Klein–Gordon levels of a spinless particle in the exponential well, from both sides

In the continuum in three dimensions (ħ = c = 1, unit mass), (E − V)²ψ = (1 − ∇²)ψ with V = −3e^(−0.4r). Bound the lowest positive E for ℓ = 2, ℓ = 3 and ℓ = 4. Errors are relative to the binding energy 1 − E.

Bounds are rounded outwards (lower ones down, upper ones up). Errors come from the printed numbers.

In each sector, and for any φ(r), completing a square gives 1 − ∇² ≥ M = 1 + φ′ + (2ℓ + 2)φ/r − φ². A solution needs (E − V)² ≥ M somewhere, and V ≤ 0, so E ≥ inf L with L = V + √M. From above, a trial energy E < 1 is at or above the level once ⟨(E − V)²⟩ ≥ 1 + ⟨p²⟩ in some state, so any reduced radial function u gives E ≤ ⟨V⟩ + √(1 + ⟨p²⟩ − ⟨V²⟩ + ⟨V⟩²). From a simple start, and with coefficients from convex optimization, each step adds the term that does best and can be rounded and proved in interval arithmetic, with near ties going to the shorter formula. A few of the others, picked by rank, are compared with it, using unrounded and uncertified optima. The tables give L at a few radii, the lower bound's error, and the time to round and prove it. Errors are measured from the middle of a validated node count's interval.

Take ℓ = 2.
1. With φ = 0.94, M = 5.64/r + 0.1164 and L ≥ 0.321, tightest at r ≈ 1.4.
2. Adding r e^(−0.2r) removes 75% of the error. That gain would be 96% as large with r/(4 + r²) and 58% with r/(0.2 + r). With φ = 0.88 + 0.234r e^(−0.2r), M = 5.28/r + 0.2256 + 1.638e^(−0.2r) − 0.45864r e^(−0.2r) − 0.054756r²e^(−0.4r) and L ≥ 0.444, tightest at r ≈ 1.6 and 9.2.
3. Adding r/(4 + r²) removes 99% of the error. That gain would be 95% as large with r e^(−0.5r) and 53% with r/(1 + r). With φ = 0.24 + 0.425r e^(−0.2r) + 1.737r/(4 + r²), M = 1.44/r + 0.9424 + 2.975e^(−0.2r) − 0.289r e^(−0.2r) − 0.180625r²e^(−0.4r) + 12.159/(4 + r²) − 0.83376r/(4 + r²) − 1.47645r²e^(−0.2r)/(4 + r²) − 6.491169r²/(4 + r²)² and L ≥ 0.4837, tightest at r ≈ 1.1 and 2.2.
A node count gives 0.484229 < E < 0.484230.
step | L(0.9) | L(1.6) | L(2.3) | L(3.4) | L(5) | error | time
1 | 0.433 | 0.326 | 0.407 | 0.562 | 0.710 | 32% | 20 ms
2 | 0.569 | 0.445 | 0.470 | 0.517 | 0.519 | 7.8% | 50 ms
3 | 0.48475 | 0.48421 | 0.48371 | 0.48421 | 0.48644 | 0.10% | 0.1 s
u = r³ e^(−1.3r) has ⟨p²⟩ = 1.69, ⟨V⟩ ≈ −1.10176 and ⟨V²⟩ ≈ 1.37627, so the root is about 1.58984 and E ≤ 0.4881 (0.75%). u = r³ e^(−1.44√(r² + 1.44)) has ⟨p²⟩ ≈ 1.6430822, ⟨V⟩ ≈ −1.0977334 and ⟨V²⟩ ≈ 1.3451444, so the root is about 1.5820735 and E ≤ 0.48435 (0.023%). The Schrödinger level, near 0.6548 with its rest mass, is too high by about 33%.

Take ℓ = 3.
1. With φ = 0.84, M = 6.72/r + 0.2944 and L ≥ 0.537, tightest at r ≈ 1.6 and ∞.
2. Adding r/(10 + r) removes 87% of the error. That gain would be 99% as large with e^(−0.1r). With φ = 1.6 − 1.1r/(10 + r), M = 12.8/r − 1.56 − 9.9/(10 + r) + 3.52r/(10 + r) + 1.1r/(10 + r)² − 1.21r²/(10 + r)² and L ≥ 0.743, tightest at r ≈ 3.0.
3. Adding r/√(4 + r²) removes 98% of the error. That gain would be 99% as large with r/(2 + r). With φ = 0.317 − 1.718r/(10 + r) + 1.6327r/√(4 + r²), φ′ + 8φ/r = 2.536/r − 3.436(45 + 4r)/(10 + r)² + 6.5308(9 + 2r²)/(4 + r²)^(3/2) and L ≥ 0.77343, tightest at r ≈ 1.3, 3.2 and 8.0.
A node count gives 0.773955 < E < 0.773956.
step | L(1) | L(2.2) | L(3.2) | L(4.5) | L(7) | error | time
1 | 0.638 | 0.586 | 0.713 | 0.841 | 0.938 | 105% | 20 ms
2 | 1.254 | 0.770 | 0.745 | 0.769 | 0.796 | 14% | 60 ms
3 | 0.77762 | 0.77441 | 0.77344 | 0.77430 | 0.77376 | 0.23% | 0.2 s
u = r⁴ e^(−1.3r) has ⟨p²⟩ = 1.69, ⟨V⟩ ≈ −0.82754 and ⟨V²⟩ ≈ 0.80481, so the root is about 1.60313 and E ≤ 0.7756 (0.73%). u = r^4.32 e^(−1.36r) has ⟨p²⟩ ≈ 1.587062, ⟨V⟩ ≈ −0.799310 and ⟨V²⟩ ≈ 0.749576, so the root is about 1.573653 and E ≤ 0.77435 (0.17%).

Take ℓ = 4.
1. With φ = 1.48 − 1.36r/√(400 + r²), M = 14.8/r − 1.1904 − 14.96/√(400 + r²) + 4.0256r/√(400 + r²) − 1.8496r²/(400 + r²) + 1.36r²/(400 + r²)^(3/2) and L ≥ 0.9744, tightest at r ≈ 3.9 and 12.
2. Adding r/(0.25 + r²) removes 82% of the error. That gain would be 99% as large with r e^(−r). With φ = 1.82 − 1.986r/√(400 + r²) − 1.048r/(0.25 + r²), φ′ + 10φ/r = 18.2/r − 19.86(440 + r²)/(400 + r²)^(3/2) − 4.192(11 + 36r²)/(1 + 4r²)² and L ≥ 0.9823, tightest at r ≈ 3.2, 7.7 and 140.
3. Adding 1/(0.5 + r) removes 58% of the error. That gain would be 88% as large with r/√(100 + r²). With φ = 1.7 − 1.86r/√(400 + r²) − 4.18r/(0.25 + r²) + 3.894/(0.5 + r), φ′ + 10φ/r = 17/r − 18.6(440 + r²)/(400 + r²)^(3/2) − 16.72(11 + 36r²)/(1 + 4r²)² + 15.576(5 + 9r)/(r(1 + 2r)²) and L ≥ 0.98328, tightest at r ≈ 3.4 and 7.0.
A node count gives 0.983991 < E < 0.983992.
step | L(2) | L(3.1) | L(4.5) | L(6.5) | L(10) | error | time
1 | 1.0703 | 0.9810 | 0.9760 | 0.9809 | 0.9761 | 60% | 90 ms
2 | 0.9952 | 0.9824 | 0.9841 | 0.9831 | 0.9854 | 11% | 0.2 s
3 | 0.98834 | 0.98347 | 0.98384 | 0.98341 | 0.98711 | 4.4% | 0.3 s
u = r⁵ e^(−1.1r) has ⟨p²⟩ = 1.21, ⟨V⟩ ≈ −0.47760 and ⟨V²⟩ ≈ 0.29686, so the root is about 1.46330 and E ≤ 0.9857 (11%). u = r^4.53 e^(−1.01r) has ⟨p²⟩ ≈ 1.24412, ⟨V⟩ ≈ −0.48727 and ⟨V²⟩ ≈ 0.31374, so the root is about 1.47235 and E ≤ 0.9851 (6.9%).

Without the node counts, the best bounds above put the steps from one of these levels to the next between 0.2890 and 0.2907, and between 0.2089 and 0.2117.